Sturmian bounds for HeH₅⁶⁺ as an uneven chain

Nuclei 1–6, of charges 2, 1, 1, 1, 1, 1, are fixed on the z axis at 0, 0.6, 1.5, 2.1, 2.7 and 3.6. An electron in ℝ³, at distances r₁, …, r₆ from them, has H = −½Δ − 2/r₁ − 1/r₂ − … − 1/r₆ in atomic units. We enclose its ground energy E.

Bounds are rounded outwards (lower ones down, upper ones up), and the ratios Mv/v up for E's lower bound and down for its upper one. Gaps and percentages of −E come from the printed bounds.

The point group is C∞v, and no two sites are equivalent. The table gives the distances Rᵢⱼ, the potential of the other charges Zⱼ, and ⟨H⟩ (rounded up) in each nucleus's own 1s orbital. Distances, overlaps and matrices are shown rounded, but used unrounded.
site | to 1 | to 2 | to 3 | to 4 | to 5 | to 6 | Σ Zⱼ/Rᵢⱼ | 1s energy
1 | 0 | 0.6 | 1.5 | 2.1 | 2.7 | 3.6 | 3.46 | −5.11
2 | 0.6 | 0 | 0.9 | 1.5 | 2.1 | 3 | 5.92 | −4.35
3 | 1.5 | 0.9 | 0 | 0.6 | 1.2 | 2.1 | 5.42 | −4.41
4 | 2.1 | 1.5 | 0.6 | 0 | 0.6 | 1.5 | 5.62 | −4.30
5 | 2.7 | 2.1 | 1.2 | 0.6 | 0 | 0.9 | 4.83 | −3.97
6 | 3.6 | 3 | 2.1 | 1.5 | 0.9 | 0 | 3.14 | −3.18
Site 1 gives E ≤ −5.11, and merging all 7 units of charge gives E ≥ −24.5.

In the inner product of −½Δ + k²/2, k/rᵢ = Σₙ Pᵢₙ/n, where Pᵢₙ projects on the n² Sturmians of shell n about site i (hydrogen orbitals, all with exponent k). So H ≥ −k²/2 exactly when K = Σ ZᵢPᵢₙ/n is at most k (Birman–Schwinger). Past shell N, replacing 1/n by 1/(N+1) raises K and gives a lower bound on E, while replacing it by 0 gives an upper bound. As Σₙ Pᵢₙ = 1, either leaves a finite matrix.

For N = 1, K ≤ 3.5 + ½Σ ZᵢPᵢ₁, and that sum's nonzero eigenvalues are those of Mᵢⱼ = S(Rᵢⱼ)Zⱼ, with the overlap S(R) = (1+kR)e^(−kR). For a positive v, the top one lies between the least and greatest (Mv)ᵢ/vᵢ (Collatz–Wielandt). At k = 4.6, S(0.6) = 0.238, S(0.9) = 0.082, S(1.2) = 0.026, S(1.5) = 0.0080, S(2.1) = 0.00068 and the rest are under 0.0005. Here are M and a v:
M | 1 | 2 | 3 | 4 | 5 | 6 | v | Mv/v
1 | 2 | 0.238 | 0.008 | 0.001 | <0.001 | <0.001 | 2 | 2.124
2 | 0.476 | 1 | 0.082 | 0.008 | 0.001 | <0.001 | 1 | 2.043
3 | 0.016 | 0.082 | 1 | 0.238 | 0.026 | 0.001 | 1 | 1.379
4 | 0.001 | 0.008 | 0.238 | 1 | 0.238 | 0.008 | 1 | 1.495
5 | <0.001 | 0.001 | 0.026 | 0.238 | 1 | 0.082 | 1 | 1.347
6 | <0.001 | <0.001 | 0.001 | 0.008 | 0.082 | 1 | 1 | 1.091
So K ≤ 3.5 + 2.124/2 ≤ 4.6, and E ≥ −10.58.
For the upper bound, K ≥ Σ ZᵢPᵢ₁. At k = 2.5, S(0.6) = 0.558, S(0.9) = 0.343, S(1.2) = 0.199, S(1.5) = 0.112, S(2.1) = 0.033, S(2.7) = 0.0091, S(3) = 0.0047 and S(3.6) = 0.0012. Here are M and a v:
M | 1 | 2 | 3 | 4 | 5 | 6 | v | Mv/v
1 | 2 | 0.558 | 0.112 | 0.033 | 0.009 | 0.001 | 7 | 2.536
2 | 1.116 | 1 | 0.343 | 0.112 | 0.033 | 0.005 | 6 | 2.515
3 | 0.223 | 0.343 | 1 | 0.558 | 0.199 | 0.033 | 3 | 2.644
4 | 0.066 | 0.112 | 0.558 | 1 | 0.558 | 0.112 | 2 | 2.680
5 | 0.018 | 0.033 | 0.199 | 0.558 | 1 | 0.343 | 1 | 3.036
6 | 0.002 | 0.005 | 0.033 | 0.112 | 0.343 | 1 | 0 | –
So K reaches 2.515 ≥ 2.5, and E ≤ −3.125.

More shells, with k tuned, give these bounds in interval arithmetic. Only functions invariant under C∞v are needed, as the ground state is positive.
N | functions | tail 7/(N+1) | lower | upper | gap/(−E) | time
1 | 6 | 7/2 | −10.4 | −3.2 | 127% | 40 ms
2 | 18 | 7/3 | −7.48 | −4.06 | 60% | 20 ms
3 | 36 | 7/4 | −6.47 | −4.75 | 30% | 30 ms
4 | 60 | 7/5 | −6.06 | −5.13 | 16% | 40 ms
6 | 126 | 1 | −5.80 | −5.49 | 5.4% | 50 ms
8 | 216 | 7/9 | −5.74 | −5.61 | 2.3% | 70 ms
12 | 468 | 7/13 | −5.706 | −5.670 | 0.63% | 0.2 s
16 | 816 | 7/17 | −5.700 | −5.684 | 0.28% | 0.7 s
20 | 1260 | 1/3 | −5.6968 | −5.6889 | 0.14% | 1.5 s
From N = 12 to 20 the gap falls like N^−3.0. The upper bound passes site 1's −5.11 by N = 4. An uncertified Ritz calculation in 303 Gaussians gives −5.6938.

A cut only misprices the weight beyond it. Here, uncertified, are the N = 20 trial state's weights ⟨Pᵢₙ⟩ in percent, the Gaussians' ⟨1/rᵢ⟩ = −∂E/∂Zᵢ, and the same derivative of the N = 2 lower bound.
site | n=1 | 2 | 3 | 4 | 5 | 6 | 7 | 8 | n>8 | ⟨1/rᵢ⟩ | at N=2
1 | 48.7 | 24.6 | 12.4 | 6.6 | 3.9 | 1.7 | 0.8 | 0.4 | 0.9 | 1.59 | 3.28
2 | 51.3 | 28.8 | 13.1 | 2.3 | 2.5 | 0.6 | 0.3 | 0.3 | 0.8 | 1.65 | 2.09
3 | 24.2 | 24.8 | 26.9 | 11.4 | 5.6 | 2.2 | 1.3 | 0.9 | 2.7 | 1.16 | 1.21
4 | 13.0 | 15.6 | 19.8 | 19.3 | 14.3 | 5.9 | 3.8 | 2.2 | 6.1 | 0.858 | 1.16
5 | 3.9 | 8.8 | 14.0 | 17.1 | 18.4 | 14.0 | 7.3 | 4.5 | 12.0 | 0.594 | 1.15
6 | 0.2 | 1.3 | 4.6 | 9.7 | 14.1 | 16.7 | 15.8 | 11.1 | 26.5 | 0.375 | 1.15
So ⟨−½Δ⟩ ≈ −5.694 + 2×1.59 + 1.65 + 1.16 + 0.858 + 0.594 + 0.375 ≈ 2.1. Cutting only some sites from 16 shells to 2 drops the lower bound from −5.700 to −6.164 for {6} (8.2% of −E), −6.038 for {5} (5.9%), −5.920 for {4} (3.9%), −5.887 for {1} (3.3%), −5.796 for {3} (1.7%) and −5.727 for {2} (0.47%).

Multiplying every length by t, at N = 16, with the nuclear repulsion U ≥ 15.92/t:
t | E | gap/(−E) | E + U at least
0.25 | [−12.8387, −12.8359] | 0.022% | 50.8
0.5 | [−8.7775, −8.7728] | 0.054% | 23.0
0.75 | [−6.8334, −6.8253] | 0.12% | 14.3
1 | [−5.700, −5.684] | 0.28% | 10.2
1.25 | [−4.975, −4.947] | 0.57% | 7.76
1.5 | [−4.483, −4.440] | 0.97% | 6.13
2 | [−3.862, −3.780] | 2.2% | 4.09
E rises with t (Lieb–Simon), so each row's lower bound holds out to the next, starting from −24.5 at t = 0. That keeps E + U above He⁺'s −2 for all t ≤ 2.